Temple and Schur bounds for Fe₄ as a butterfly

Sites 1, 3, 4 are Fe²⁺ (s = 2); site 2 is Fe³⁺ (s = 5/2). H = Σ J Sᵢ·Sⱼ over 5 bonds (model values, cm⁻¹):
J = 20 on 1–2
J = 10 on 1–3, 1–4
J = −4 on 2–3, 2–4
Bound E(S), the lowest energy of total spin S, and find the ground state's spin.

Bounds are rounded outwards (lower ones down, upper ones up), and the squared elements w and the terms of Schur's sum are rounded up. Errors and differences come from the printed numbers.

With S(…) summing spins, H is H₀ = −4 S₂·S(3,4) + 10 S₁·S(2,3,4) plus V = 10 S₁·S₂. If S(3,4) and S(2,3,4) have spins a and b, H₀ has Kambe's levels ε = 2 a(a+1) − 7 b(b+1) + 5 S(S+1) − 12.5. Also 10 S₁·S₂ ≥ −10×2×(5/2 + 1) = −70.

By Weyl, a sector's nth level is at least its nth ε − 70; ρ is this bound for n = 2. Its first Kambe state has ⟨H⟩ = η ≥ E, where each bond of V adds J × projection factors × the dot product of the groups it joins. V's squared elements w to other states follow from 6j symbols, and only nonzero ones are listed. Temple gives E ≥ η − Σw/(ρ − η) if η < ρ. The Schur complement gives E ≥ L if L < ρ and Σ w/(ε − 70 − L) ≤ η − L.

S = 9/2, 15 multiplets: (a, b) = (4, 13/2) at ε = −190, (3, 11/2) at −115, (4, 11/2) at −99, (2, 9/2) at −50, …
  η = −190 + 10×(5/13)×(−15) = −3220/13, between −247.693 and −247.692, and ρ = −185.
  To (4, 11/2) at −99: w = 10²×420/169 < 248.6
  Temple: E ≥ −247.693 − 248.6/62.692 ≥ −251.66.
  Schur: L = −250.74 works, as 248.6/81.74 ≤ 3.042 ≤ 3.047.

S = 7/2, 18 multiplets: (a, b) = (3, 11/2) at ε = −160, (4, 11/2) at −144, (2, 9/2) at −95, (3, 9/2) at −83, …
  η = −160 + 10×(5/11)×(−13) = −2410/11, between −219.091 and −219.09, and ρ = −214.
  To (3, 9/2) at −83: w = 10²×252/121 < 208.3
  Temple: E ≥ −219.091 − 208.3/5.09 ≥ −260.02, worse than Weyl's −230.
  Schur: L = −222.11 works, as 208.3/69.11 ≤ 3.015 ≤ 3.019.

Diagonalization certifies −249.79774 ≤ E(9/2) ≤ −249.79773. Errors from that upper end, relative to η − E ≈ −247.692 + 249.79773 = 2.10573, with Schur and Ritz keeping the lowest Kambe states exactly:
  Weyl: ≥ −260 (485%)
  Temple: ≥ −251.66 (88%)
  1 to 2 states: ≥ −250.74 (45%), ≤ −247.692 (100%)
  3 to 5 states: ≥ −249.822 (1.2%), ≤ −249.735 (3.0%)
  9 states: ≥ −249.79814 (0.019%), ≤ −249.7964 (0.063%)
Second-order perturbation theory, −247.692 − 248.6/91 ≈ −250.42, is too low by 30% of η − E.

For other spins Weyl gives E(11/2) ≥ −205 from (4, 13/2), E(5/2) ≥ −200 from (2, 9/2), E(3/2) ≥ −170 from (1, 7/2), and no less for the rest. So S = 9/2 is lowest, by between −222.11 + 249.79773 = 27.68773 and −219.09 + 249.79774 = 30.70774 cm⁻¹.